Bounds without integrals for a well between two plateaus

(a) A particle on the line has H = −d²/dx² + V with V = 12 tanh⁴x − 4 tanh³x (ħ²/2m = 1). E₀ is its lowest energy. Enclose E₀ between the extremes of local energies.
(b) As in (a), with V = 20 tanh⁴x − 4 tanh³x.
(c) As in (a), with V = 36 tanh⁴x − 4 tanh³x.

Bounds are rounded outwards (lower ones down, upper ones up). Gaps and percentages come from the rounded numbers as printed.

(a) Put t = tanh x ∈ (−1, 1), so that t′ = 1 − t² and V = 12t⁴ − 4t³, which tends to 16 on the left and 8 on the right.

The positive function φ = exp(−∫W dx) has the local energy U = Hφ/φ = V + W′ − W². Barta's inequality gives E₀ ≥ inf U. If φ has finite energy, its energy is an average of U, so E₀ ≤ sup U too.

With W = bt³ + at, U = −b²t⁶ + (−2ab − 3b + 12)t⁴ − 4t³ + (−a² − a + 3b)t² + a, and inf U is largest near a = 1.29 and b = 1.30. For W = 5t³/4 + 5t/4,
  W′ = −15t⁴/4 + 5t²/2 + 5/4 and W² = 25t⁶/16 + 25t⁴/8 + 25t²/16
  U = −25t⁶/16 + 41t⁴/8 − 4t³ + 15t²/16 + 5/4
  U − 5/4 = −25t⁶/16 + 41t⁴/8 − 4t³ + 15t²/16 = t²(t − 1/3)²(1 − t)(25t/16 + 125/48) + 2t²(t − 29/54)² + 52t²/729 ≥ 0
so E₀ ≥ 5/4 = 1.25.

The same form can make sup U small instead. For W = 3t³/2 + 9t/4,
  W′ = −9t⁴/2 + 9t²/4 + 9/4 and W² = 9t⁶/4 + 27t⁴/4 + 81t²/16
  U = −9t⁶/4 + 3t⁴/4 − 4t³ − 45t²/16 + 9/4
  9/4 − U = 9t⁶/4 − 3t⁴/4 + 4t³ + 45t²/16 = t²(t + 5/6)²[(9/4)(t − 5/6)² + 19/8] + t²(t/24 + 5/64) ≥ 0
so E₀ ≤ 9/4 = 2.25. Here W runs from −15/4 to 15/4, so φ decays at both ends.

With W = kt³ + bt + a, U = −k²t⁶ + (−2bk − 3k + 12)t⁴ − (2ak + 4)t³ + (−b² − b + 3k)t² − 2abt + b − a², and inf U is largest near a = −0.183, b = 1.58 and k = 1.14. For W = 7t³/6 + 3t/2 − 1/6,
  W′ = −7t⁴/2 + 2t² + 3/2 and W² = 49t⁶/36 + 7t⁴/2 − 7t³/18 + 9t²/4 − t/2 + 1/36
  U = −49t⁶/36 + 5t⁴ − 65t³/18 − t²/4 + t/2 + 53/36
  U − 11/8 = (t + 1/5)²[(t − 2/3)²[(1 − t)(49t/36 + 1421/540) + 1507/1350] + (2387/20250 − 359t/60750)] + (29t/3125 + 647/25000) ≥ 0
so E₀ ≥ 11/8 > 1.37.

The same form can make sup U small instead. For W = 5t³/3 + 11t/6 − 1/3,
  W′ = −5t⁴ + 19t²/6 + 11/6 and W² = 25t⁶/9 + 55t⁴/9 − 10t³/9 + 121t²/36 − 11t/9 + 1/9
  U = −25t⁶/9 + 8t⁴/9 − 26t³/9 − 7t²/36 + 11t/9 + 31/18
  4633/2250 − U = (t − 2/5)²[(t + 5/6)²[(25/9)(t − 13/30)² + 325/162] + (169t/486 + 2269/6480)] + 74t²/225 ≥ 0
so E₀ ≤ 4633/2250 < 2.06. Here W runs from −23/6 to 19/6, so φ decays at both ends.

So 1.37 ≤ E₀ ≤ 2.06, a gap of 42% of the zero-point energy (1.66). Numerically (uncertified) E₀ ≈ 1.646. On the same scale the lower bounds 1.25 and 1.37 miss it by 24% and 17%, and the upper bounds 2.25 and 2.06 by 36% and 25%.

(b) Put t = tanh x ∈ (−1, 1), so that t′ = 1 − t² and V = 20t⁴ − 4t³, which tends to 24 on the left and 16 on the right.

With W = bt³ + at, U = −b²t⁶ + (−2ab − 3b + 20)t⁴ − 4t³ + (−a² − a + 3b)t² + a, and inf U is largest near a = 1.85 and b = 1.91. For W = 9t³/5 + 9t/5,
  W′ = −27t⁴/5 + 18t²/5 + 9/5 and W² = 81t⁶/25 + 162t⁴/25 + 81t²/25
  U = −81t⁶/25 + 203t⁴/25 − 4t³ + 9t²/25 + 9/5
  U − 722/405 = (t − 1/3)²[(7/5)(t + 1/3)² + t²(1 − t)(81t/25 + 27/5) + 6t²/25] + 2t²/45 ≥ 0
so E₀ ≥ 722/405 > 1.78.

The same form can make sup U small instead. For W = 5t³/2 + 5t/2,
  W′ = −15t⁴/2 + 5t² + 5/2 and W² = 25t⁶/4 + 25t⁴/2 + 25t²/4
  U = −25t⁶/4 − 4t³ − 5t²/4 + 5/2
  1657/625 − U = 25t⁶/4 + 4t³ + 5t²/4 + 189/1250 = (t + 3/5)²[(25/4)t²(t − 3/5)² + (9/2)(t − 7/45)² + 14/45] + 2t²/25 ≥ 0
so E₀ ≤ 1657/625 < 2.66. Here W runs from −5 to 5, so φ decays at both ends.

With W = kt³ + bt + a, U = −k²t⁶ + (−2bk − 3k + 20)t⁴ − (2ak + 4)t³ + (−b² − b + 3k)t² − 2abt + b − a², and inf U is largest near a = −0.117, b = 2.10 and k = 1.76. For W = 11t³/6 + 2t − 1/12,
  W′ = −11t⁴/2 + 7t²/2 + 2 and W² = 121t⁶/36 + 22t⁴/3 − 11t³/36 + 4t² − t/3 + 1/144
  U = −121t⁶/36 + 43t⁴/6 − 133t³/36 − t²/2 + t/3 + 287/144
  U − 31/16 = (1 − t)[(t − 1/2)²[(t + 1/6)²(121t/36 + 551/108) + (1/2)(t + 61/216)² + 1301/207036] + (7921/81792)(t + 53/178)²] ≥ 0
so E₀ ≥ 31/16 > 1.93.

The same form can make sup U small instead. For W = 12t³/5 + 12t/5 − 1/10,
  W′ = −36t⁴/5 + 24t²/5 + 12/5 and W² = 144t⁶/25 + 288t⁴/25 − 12t³/25 + 144t²/25 − 12t/25 + 1/100
  U = −144t⁶/25 + 32t⁴/25 − 88t³/25 − 24t²/25 + 12t/25 + 239/100
  6661/2700 − U = (t + 2/3)²[(144/25)t²(t − 2/3)² + (96/25)(t − 5/24)² + 1/150] + 17t²/225 ≥ 0
so E₀ ≤ 6661/2700 < 2.47. Here W runs from −49/10 to 47/10, so φ decays at both ends.

So 1.93 ≤ E₀ ≤ 2.47, a gap of 25% of the zero-point energy (2.16). Numerically (uncertified) E₀ ≈ 2.155. On the same scale the lower bounds 1.78 and 1.93 miss it by 17% and 10%, and the upper bounds 2.66 and 2.47 by 23% and 15%.

(c) Put t = tanh x ∈ (−1, 1), so that t′ = 1 − t² and V = 36t⁴ − 4t³, which tends to 40 on the left and 32 on the right.

With W = bt³ + at, U = −b²t⁶ + (−2ab − 3b + 36)t⁴ − 4t³ + (−a² − a + 3b)t² + a, and inf U is largest near a = 2.57 and b = 2.87. For W = 8t³/3 + 8t/3,
  W′ = −8t⁴ + 16t²/3 + 8/3 and W² = 64t⁶/9 + 128t⁴/9 + 64t²/9
  U = −64t⁶/9 + 124t⁴/9 − 4t³ − 16t²/9 + 8/3
  U − 29/12 = −64t⁶/9 + 124t⁴/9 − 4t³ − 16t²/9 + 1/4 = (t − 9/20)²[(t + 1/4)²[(1 − t)(64t/9 + 448/45) + 308/225] + (364t/1125 + 1469/4500)] + (1/2)(t − 1/4)² + (117t/25000 + 233/25000) ≥ 0
so E₀ ≥ 29/12 > 2.41.

The same form can make sup U small instead. For W = 7t³/2 + 25t/8,
  W′ = −21t⁴/2 + 59t²/8 + 25/8 and W² = 49t⁶/4 + 175t⁴/8 + 625t²/64
  U = −49t⁶/4 + 29t⁴/8 − 4t³ − 153t²/64 + 25/8
  25/8 − U = 49t⁶/4 − 29t⁴/8 + 4t³ + 153t²/64 = t²(t + 1/2)²[(49/4)(t − 1/2)² + 1/4] + (9/4)t²(t + 5/6)² ≥ 0
so E₀ ≤ 25/8 < 3.13. Here W runs from −53/8 to 53/8, so φ decays at both ends.

So 2.41 ≤ E₀ ≤ 3.13, a gap of 26% of the zero-point energy (2.80). Numerically (uncertified) E₀ ≈ 2.803. On the same scale the lower bound misses it by 14%, and the upper by 12%.